The transverse-field Ising model on a pair of 6-rings joined by one bond, at Γ = 2

With Pauli matrices on 12 sites, H = C − Γ Σ Xᵢ and C = Σ J ZᵢZⱼ over 13 bonds:
J = 2 on 2–3, 5–6, 8–9, 11–12
J = 1 on 1–2, 1–6, 7–8, 7–12
J = −1 on 1–7, 3–4, 4–5, 9–10, 10–11
Bound the lowest energy E₀.

Bounds are rounded outwards (lower ones down, upper ones up), and the values g(b) are rounded down before they are summed. Errors come from the printed bounds.

C is least, −17, in 2 configurations, such as {1,3,4,5,7,9,10,11} down. So −17 − 12×2 = −41 ≤ E₀ ≤ −24, the energy with every X = 1. Give each site half of its bonds' energy, of size at most ½Σ|J|. Xᵢ anticommutes with that, so E₀ ≥ −2×√(2² + 1²) − 10×√(2² + 1.5²) ≥ −29.473.

No off-diagonal element is positive, so E₀ ≥ min Hψ/ψ over configurations, for any ψ > 0 (Barta). Take ψ = r^(C/2) with r = 0.793. If flipping site i raises C by 2bᵢ, then Hψ/ψ = Σ g(bᵢ) with g(b) = −b/2 − 2×0.793ᵇ, which is at least −2.498 at b = 3, −2.258 at 2, −2.086 at 1, −2 at 0, −2.023 at −1, −2.181 at −2, −2.511 at −3. The worst configuration at each value of C:
C | configurations | down spins of the worst | Hψ/ψ
−17 | 2 | {1,3,4,5,7,9,10,11} | 10g(3) + 2g(2) ≥ −29.496
−15 | 2 | {2,6,7,9,10,11} | 8g(3) + 2g(2) + 2g(1) ≥ −28.672
−13 | 24 | {1,3,4,5,7,9,11} | 8g(3) + g(2) + 2g(1) + g(−2) ≥ −28.595
−11 | 56 | {1,3,4,5,7,9,10} | 8g(3) + g(2) + g(0) + g(−1) + g(−3) ≥ −28.776
−9 | 112 | {1,3,4,5,8} | 6g(3) + 2g(2) + g(1) + 2g(−1) + g(−3) ≥ −28.147
−7 | 304 | {2,6,8,10} | 6g(3) + g(2) + 2g(1) + g(−2) + 2g(−3) ≥ −28.621
−5 | 424 | {1,3,4,5,7,10} | 6g(3) + g(2) + 2g(−1) + g(−2) + 2g(−3) ≥ −28.495
−3 | 456 | {1,3,4,5} | 4g(3) + 2g(2) + g(1) + 2g(−1) + 3g(−3) ≥ −28.173
−1 | 668 | {2,6,10} | 5g(3) + g(2) + g(−1) + g(−2) + 4g(−3) ≥ −28.996
1 | 668 | {1,3,4,5,10} | 4g(3) + g(2) + g(1) + g(−2) + 5g(−3) ≥ −29.072
3 | 456 | {2,4,6,10} | 3g(3) + 2g(1) + g(−1) + 2g(−2) + 4g(−3) ≥ −28.095
5 | 424 | {1,2,6,10} | 2g(3) + g(2) + 2g(1) + g(−2) + 6g(−3) ≥ −28.673
7 | 304 | {1,2,3,5,6,8} | 2g(3) + g(2) + 2g(−1) + g(−2) + 6g(−3) ≥ −28.547
9 | 112 | {2,4,10} | g(3) + 2g(1) + g(−1) + 2g(−2) + 6g(−3) ≥ −28.121
11 | 56 | {1,2,3,6,10} | g(3) + g(1) + g(0) + g(−2) + 8g(−3) ≥ −28.853
13 | 24 | {1,2,3,5,6} | g(2) + 2g(−1) + g(−2) + 8g(−3) ≥ −28.573
15 | 2 | {4,10} | 2g(−1) + 2g(−2) + 8g(−3) ≥ −28.496
17 | 2 | {1,2,3,5,6,10} | 2g(−2) + 10g(−3) ≥ −29.472
So Barta's bound is E₀ ≥ −29.496.

The eigenvector certifies −27.20992 ≤ E₀ ≤ −27.20991. It has mean X ≈ 0.85, and weight ≈ 0.041 on the 2 minima of C. Optimized Barta and Rayleigh bounds, with sizes counted after symmetry, and errors from that upper end relative to the 3.20991 that it gains below −24:
  log ψ ∝ C (1 parameter): −29.485 (71%) and −27.084 (3.9%)
  a weight per bond (4 parameters): −29.426 (69%) and −27.091 (3.7%)
  + ZᵢZⱼ at distance 2 (9 parameters): −27.910 (22%) and −27.195 (0.46%)
  + all ZᵢZⱼ (19 parameters): −27.455 (7.6%) and −27.2082 (0.053%)
  + any function of each bᵢ (20 parameters): −27.416 (6.4%) and −27.2085 (0.044%)
Minimizing ⟨H⟩ subject only to ⟨O†O⟩ ≥ 0 needs no enumeration. It gives −27.438 (7.1%; 61 moments) with O spanned by 1 and single Paulis, −27.438 (7.1%; 101 moments) with bond ZZ too and −27.225 (0.47%; 474 moments, 0.2 s) with all bond strings.

The two simple lower bounds at other fields, each retuned:
Γ | anticommutation ≥ | r | Barta ≥ | E₀ ≤
0.25 | −17.27 | 0.43 | −17.30 | −17.13
1 | −20.86 | 0.669 | −20.89 | −19.24
3 | −39.87 | 0.8515 | −39.88 | −38.09
10 | −121.22 | 0.9514 | −121.23 | −120.62